Bazley against Temple for masses 2, 1 and 200 and charges −1/2, −1 and 6

In the 3D continuum (ħ = 1), three particles with masses 2, 1 and 200 and charges −1/2, −1 and 6 have
H = p₁²/4 + p₂²/2 + p₃²/400 + 1/(2r₁₂) − 3/r₁₃ − 6/r₂₃.
E is the bottom of the spectrum at zero total momentum.

Final and intermediate bounds are rounded outwards (lower ones down, upper ones up), with the masses around a fixed centre rounded up. Gaps come from the printed bounds.

1. Bazley's projection. Dropping p₃²/400 leaves the masses 2 and 1 around a fixed centre. Without 1/(2r₁₂) the ground state is exp(−6r₁₃ − 6r₂₃), at −9 − 18 = −27, and the next level is 27/4 higher. That alone gives E ≥ −27. The bare ground state has ⟨r₁₂⟩ = 35/(16·6) = 35/96, so by Cauchy–Schwarz 1/(2r₁₂) is at least (1/2)/(35/96) times its projector. That lifts this one state and leaves the next level where it is.
E ≥ −27 + min((1/2)/(35/96), 27/4) = −897/35 ≥ −25.629. It also shows that H's second level is at least −20.25.

2. Unscreened exponents. For ψ = exp(−5.94r₁₃ − 5.97r₂₃),
Hψ/ψ = −26.81866125 − 0.0003/r₁₃ − 0.00015/r₂₃ + 1/(2r₁₂) − 0.177309·cos θ, with θ the angle at 3.
1/r₁₃ has mean and standard deviation 5.94, and 1/r₂₃ has 5.97; cos θ has mean 0 and variance 1/3. These are independent. Particle 2's cloud has the potential 1/r − (5.97 + 1/r)e^(−11.94r), and ⟨1/r₁₂²⟩ = ∫k dk/((1 + k²/141.1344)(1 + k²/142.5636))².
⟨1/r₁₂⟩ = 5.94·5.97·(5.94² + 3·5.94·5.97 + 5.97²)/11.91³ ≈ 3.721847
⟨1/r₁₂²⟩ = 2·35.4618²·70.9245/0.3573² − 8·35.4618⁴·ln(5.97/5.94)/0.3573³ ≈ 23.64102, so Var(1/r₁₂) ≈ 9.7889
⟨1/(r₁₂r₁₃)⟩ = 5.94²·5.97·17.88/11.91² ≈ 26.55163, so their covariance is about 4.4439
⟨1/(r₁₂r₂₃)⟩ = 5.97²·5.94·17.85/11.91² ≈ 26.64096, so their covariance is about 4.4215
⟨cos θ/r₁₂⟩ = 35.4618²/11.91³ ≈ 0.74437
H's mean is −26.81866125 − 0.0003·5.94 − 0.00015·5.97 + (1/2)·3.721847, between −24.961 and −24.960, so E ≤ −24.960. Its variance, about (0.0003·5.94)² + (0.00015·5.97)² + 0.177309²/3 + (1/4)·9.7889 − 0.0003·4.4439 − 0.00015·4.4215 − 0.177309·0.74437, is at most 2.324.
Temple's inequality, mean − variance/(second level − mean), gives E ≥ −24.961 − 2.324/(24.960 − 20.25) ≥ −25.455.

3. Screened exponents. For ψ = exp(−5.6r₁₃ − 5.8r₂₃),
Hψ/ψ = −24.8225 − 0.172/r₁₃ − 0.171/r₂₃ + 1/(2r₁₂) − 0.1624·cos θ.
1/r₁₃ has mean and standard deviation 5.6, and 1/r₂₃ has 5.8.
⟨1/r₁₂⟩ = 5.6·5.8·(5.6² + 3·5.6·5.8 + 5.8²)/11.4³ ≈ 3.561184
⟨1/r₁₂²⟩ = 2·32.48²·65/2.28² − 8·32.48⁴·ln(5.8/5.6)/2.28³ ≈ 21.64534, so Var(1/r₁₂) ≈ 8.9633
⟨1/(r₁₂r₁₃)⟩ = 5.6²·5.8·17.2/11.4² ≈ 24.07259, so their covariance is about 4.1300
⟨1/(r₁₂r₂₃)⟩ = 5.8²·5.6·17/11.4² ≈ 24.64241, so their covariance is about 3.9875
⟨cos θ/r₁₂⟩ = 32.48²/11.4³ ≈ 0.71206
H's mean is −24.8225 − 0.172·5.6 − 0.171·5.8 + (1/2)·3.561184, between −24.997 and −24.996, so E ≤ −24.996. Its variance, about (0.172·5.6)² + (0.171·5.8)² + 0.1624²/3 + (1/4)·8.9633 − 0.172·4.1300 − 0.171·3.9875 − 0.1624·0.71206, is at most 2.654.
Temple's inequality gives E ≥ −24.997 − 2.654/(24.996 − 20.25) ≥ −25.557.

4. Retuned exponents, aimed at Temple's bound. For ψ = exp(−5.8r₁₃ − 5.9r₂₃),
Hψ/ψ = −25.986125 − 0.071/r₁₃ − 0.0705/r₂₃ + 1/(2r₁₂) − 0.1711·cos θ.
1/r₁₃ has mean and standard deviation 5.8, and 1/r₂₃ has 5.9.
⟨1/r₁₂⟩ = 5.8·5.9·(5.8² + 3·5.8·5.9 + 5.9²)/11.7³ ≈ 3.65593
⟨1/r₁₂²⟩ = 2·34.22²·68.45/1.17² − 8·34.22⁴·ln(5.9/5.8)/1.17³ ≈ 22.8113, so Var(1/r₁₂) ≈ 9.4455
⟨1/(r₁₂r₁₃)⟩ = 5.8²·5.9·17.6/11.7² ≈ 25.5181, so their covariance is about 4.3137
⟨1/(r₁₂r₂₃)⟩ = 5.9²·5.8·17.5/11.7² ≈ 25.8106, so their covariance is about 4.2406
⟨cos θ/r₁₂⟩ = 34.22²/11.7³ ≈ 0.73114
H's mean is −25.986125 − 0.071·5.8 − 0.0705·5.9 + (1/2)·3.65593, between −24.986 and −24.985, so E ≤ −24.985. Its variance, about (0.071·5.8)² + (0.0705·5.9)² + 0.1711²/3 + (1/4)·9.4455 − 0.071·4.3137 − 0.0705·4.2406 − 0.1711·0.73114, is at most 1.984.
Temple's inequality gives E ≥ −24.986 − 1.984/(24.985 − 20.25) ≥ −25.406.

Result: −25.406 ≤ E ≤ −24.996. Relative to the trial state's total binding, 24.996, the gaps are 8.0% (no repulsion), 2.5% (Bazley), 1.8% (Temple, unscreened exponents), 2.2% (Temple, screened exponents) and 1.6% (Temple, retuned exponents). A large basis gives −25.015 (uncertified), 0.391 above the lower bound and 0.019 below the upper. By Eckart's inequality, the ground state's weight in exp(−5.6r₁₃ − 5.8r₂₃) is at least (24.996 − 20.25)/(25.406 − 20.25) ≥ 0.920.

Second case. Three particles with masses 2, 1 and 200 and charges −3/4, −1 and 6 have
H = p₁²/4 + p₂²/2 + p₃²/400 + 3/(4r₁₂) − 9/(2r₁₃) − 6/r₂₃.

1. Bazley's projection. Since p₃² = (p₁ + p₂)² = p₁²/2 − p₂² + 2((1/2)p₁ + p₂)², the kinetic energy is at least that of masses 2.00 and 1.01 around a fixed centre. Without 3/(4r₁₂) the ground state is exp(−9r₁₃ − 6.06r₂₃), at −81/4 − 18.18 = −38.43, and the next level is 13.635 higher. That alone gives E ≥ −38.43. The bare ground state has ⟨r₁₂⟩ = 3/18 + 3/12.12 − (3·9² + 7·9·6.06 + 3·6.06²)/(2·15.06³) ≤ 0.3067, so by Cauchy–Schwarz 3/(4r₁₂) is at least (3/4)/0.3067 times its projector.
E ≥ −38.43 + min((3/4)/0.3067, 13.635) ≥ −35.985. It also shows that H's second level is at least −24.795.

2. Unscreened exponents. For ψ = exp(−8.91r₁₃ − 5.97r₂₃),
Hψ/ψ = −37.9550475 − 0.00045/r₁₃ − 0.00015/r₂₃ + 3/(4r₁₂) − 0.2659635·cos θ, with θ the angle at 3.
1/r₁₃ has mean and standard deviation 8.91, and 1/r₂₃ has 5.97; cos θ has mean 0 and variance 1/3. These are independent. Particle 2's cloud has the potential 1/r − (5.97 + 1/r)e^(−11.94r), and ⟨1/r₁₂²⟩ = ∫k dk/((1 + k²/317.5524)(1 + k²/142.5636))².
⟨1/r₁₂⟩ = 8.91·5.97·(8.91² + 3·8.91·5.97 + 5.97²)/14.88³ ≈ 4.43358
⟨1/r₁₂²⟩ = 2·53.1927²·115.029/43.7472² − 8·53.1927⁴·ln(8.91/5.97)/43.7472³ ≈ 33.8099, so Var(1/r₁₂) ≈ 14.153
⟨1/(r₁₂r₁₃)⟩ = 8.91²·5.97·20.85/14.88² ≈ 44.6303, so their covariance is about 5.1271
⟨1/(r₁₂r₂₃)⟩ = 5.97²·8.91·23.79/14.88² ≈ 34.1205, so their covariance is about 7.6520
⟨cos θ/r₁₂⟩ = 53.1927²/14.88³ ≈ 0.85881
H's mean is −37.9550475 − 0.00045·8.91 − 0.00015·5.97 + (3/4)·4.43358, between −34.635 and −34.634, so E ≤ −34.634. Its variance, about (0.00045·8.91)² + (0.00015·5.97)² + 0.2659635²/3 + (9/16)·14.153 − 0.000675·5.1271 − 0.000225·7.6520 − 0.39894525·0.85881, is at most 7.637.
Temple's inequality, mean − variance/(second level − mean), gives E ≥ −34.635 − 7.637/(34.634 − 24.795) ≥ −35.412.

3. Screened exponents. For ψ = exp(−8.7r₁₃ − 5.6r₂₃),
Hψ/ψ = −34.870125 − 0.1065/r₁₃ − 0.372/r₂₃ + 3/(4r₁₂) − 0.2436·cos θ.
1/r₁₃ has mean and standard deviation 8.7, and 1/r₂₃ has 5.6.
⟨1/r₁₂⟩ = 8.7·5.6·(8.7² + 3·8.7·5.6 + 5.6²)/14.3³ ≈ 4.21871
⟨1/r₁₂²⟩ = 2·48.72²·107.05/44.33² − 8·48.72⁴·ln(8.7/5.6)/44.33³ ≈ 30.6607, so Var(1/r₁₂) ≈ 12.863
⟨1/(r₁₂r₁₃)⟩ = 8.7²·5.6·19.9/14.3² ≈ 41.2484, so their covariance is about 4.5456
⟨1/(r₁₂r₂₃)⟩ = 5.6²·8.7·23/14.3² ≈ 30.6868, so their covariance is about 7.0620
⟨cos θ/r₁₂⟩ = 48.72²/14.3³ ≈ 0.81172
H's mean is −34.870125 − 0.1065·8.7 − 0.372·5.6 + (3/4)·4.21871, between −34.716 and −34.715, so E ≤ −34.715. Its variance, about (0.1065·8.7)² + (0.372·5.6)² + 0.2436²/3 + (9/16)·12.863 − 0.15975·4.5456 − 0.558·7.0620 − 0.3654·0.81172, is at most 7.491.
Temple's inequality gives E ≥ −34.716 − 7.491/(34.715 − 24.795) ≥ −35.472.

4. Retuned exponents, aimed at Temple's bound. For ψ = exp(−8.8r₁₃ − 5.8r₂₃),
Hψ/ψ = −36.4577 − 0.056/r₁₃ − 0.171/r₂₃ + 3/(4r₁₂) − 0.2552·cos θ.
1/r₁₃ has mean and standard deviation 8.8, and 1/r₂₃ has 5.8.
⟨1/r₁₂⟩ = 8.8·5.8·(8.8² + 3·8.8·5.8 + 5.8²)/14.6³ ≈ 4.332962
⟨1/r₁₂²⟩ = 2·51.04²·111.08/43.8² − 8·51.04⁴·ln(8.8/5.8)/43.8³ ≈ 32.31311, so Var(1/r₁₂) ≈ 13.5386
⟨1/(r₁₂r₁₃)⟩ = 8.8²·5.8·20.4/14.6² ≈ 42.98509, so their covariance is about 4.85502
⟨1/(r₁₂r₂₃)⟩ = 5.8²·8.8·23.4/14.6² ≈ 32.49741, so their covariance is about 7.36623
⟨cos θ/r₁₂⟩ = 51.04²/14.6³ ≈ 0.837072
H's mean is −36.4577 − 0.056·8.8 − 0.171·5.8 + (3/4)·4.332962, between −34.693 and −34.692, so E ≤ −34.692. Its variance, about (0.056·8.8)² + (0.171·5.8)² + 0.2552²/3 + (9/16)·13.5386 − 0.084·4.85502 − 0.2565·7.36623 − 0.3828·0.837072, is at most 6.246.
Temple's inequality gives E ≥ −34.693 − 6.246/(34.692 − 24.795) ≥ −35.325.

Result: −35.325 ≤ E ≤ −34.715. Relative to the trial state's total binding, 34.715, the gaps are 10.7% (no repulsion), 3.7% (Bazley), 2.0% (Temple, unscreened exponents), 2.2% (Temple, screened exponents) and 1.8% (Temple, retuned exponents). A large basis gives −34.752 (uncertified). By Eckart's inequality, the ground state's weight in exp(−8.7r₁₃ − 5.6r₂₃) is at least (34.715 − 24.795)/(35.325 − 24.795) ≥ 0.942.